Inner projections for two particles on a sphere, with Lorentzian repulsion

Two spin-½ fermions on the surface of a sphere in ℝ³ have H = −½(∇₁² + ∇₂²) + V, with V = 5/(0.25 + r²) along the chord r, for unit radius. E is the lowest level of symmetry ³P°, whose states are functions of r times z₁ − z₂.

Bounds are rounded outwards (lower ones down, upper ones up). Gaps come from the printed numbers.

Write the state as f(r) times the free state with orbital momenta 0 and 1. On f, H = 1 + K + V, and means ⟨…⟩ have the weight r³ on [0, 2]. Here Krᵏ = ¼k(k + 4) rᵏ − k(k + 2) rᵏ⁻², so Kr² = −8 + 3r² and Kr³ = −15r + (21/4)r³. Its levels are 0, 3, 8, … ⟨Krᵏ⟩ = 0 and ⟨r⟩ = 8/5 give ⟨r²⟩ = 8/3, ⟨r³⟩ = 32/7, ⟨r⁴⟩ = 8, ⟨r⁵⟩ = 128/9, ⟨r⁶⟩ = 128/5, ⟨r⁷⟩ = 512/11 and ⟨r⁸⟩ = 256/3.

Schwarz's inequality gives V ≥ |g⟩⟨g|/⟨g²/V⟩ for any g. Choosing g = (K − ε)f makes this weaker repulsion solvable: it lifts as many of K's levels above ε as the quadratic form G = ⟨fg⟩ + ⟨g²/V⟩ has negative directions. Try f = 1, with Kf = 0 and 1/V = (0.25 + r²)/5:
⟨(0.25 + r²)f²⟩ = ⟨1/4 + r²⟩ = 1/4 + 8/3 = 35/12.
So G = (7/12)ε² − ε, negative from 0 to 1.714. Hence E − 1 ≥ 1.714.

At ε = 1.802, one level must be lifted:
f = 1 + 1.5r² − 0.25r³
g = −13.802 + 3.75r + 1.797r² − 0.862r³
⟨fg⟩ ≈ ⟨−13.802 + 3.75r − 18.906r² + 8.2135r³ + 1.758r⁴ − 1.74225r⁵ + 0.2155r⁶⟩ ≈ −25.8684
⟨g²/V⟩ ≈ ⟨9.52476 − 5.17575r + 36.32195r² − 18.83939r³ − 7.270167r⁴ + 7.299528r⁵ − 0.610006r⁶ − 0.6196056r⁷ + 0.1486088r⁸⟩ ≈ 25.8586.
G ≈ −0.0098 < 0, so E − 1 ≥ 1.802. Bazley's projection on 1, 2, 4, 8 and 16 of K's eigenfunctions gives 1.714, 1.7980, 1.80275, 1.8029180 and 1.802919164.

Building f from the first n of 1, r², r³, …, with Rayleigh–Ritz in the same, encloses E − 1. Gaps are relative to V's shift of this level, about 1.80.
n | lower | upper | gap | time
2 | 1.7980 | 1.8058 | 0.43% | 9 ms
3 | 1.80263 | 1.80301 | 0.021% | 10 ms
4 | 1.802905 | 1.802922 | 0.00094% | 10 ms
6 | 1.80291894 | 1.80291919 | 1.4×10⁻⁵% | 20 ms
8 | 1.802919141 | 1.802919167 | 1.4×10⁻⁶% | 40 ms
So, with Bazley's lower bound, 2.802919164 ≤ E ≤ 2.802919167.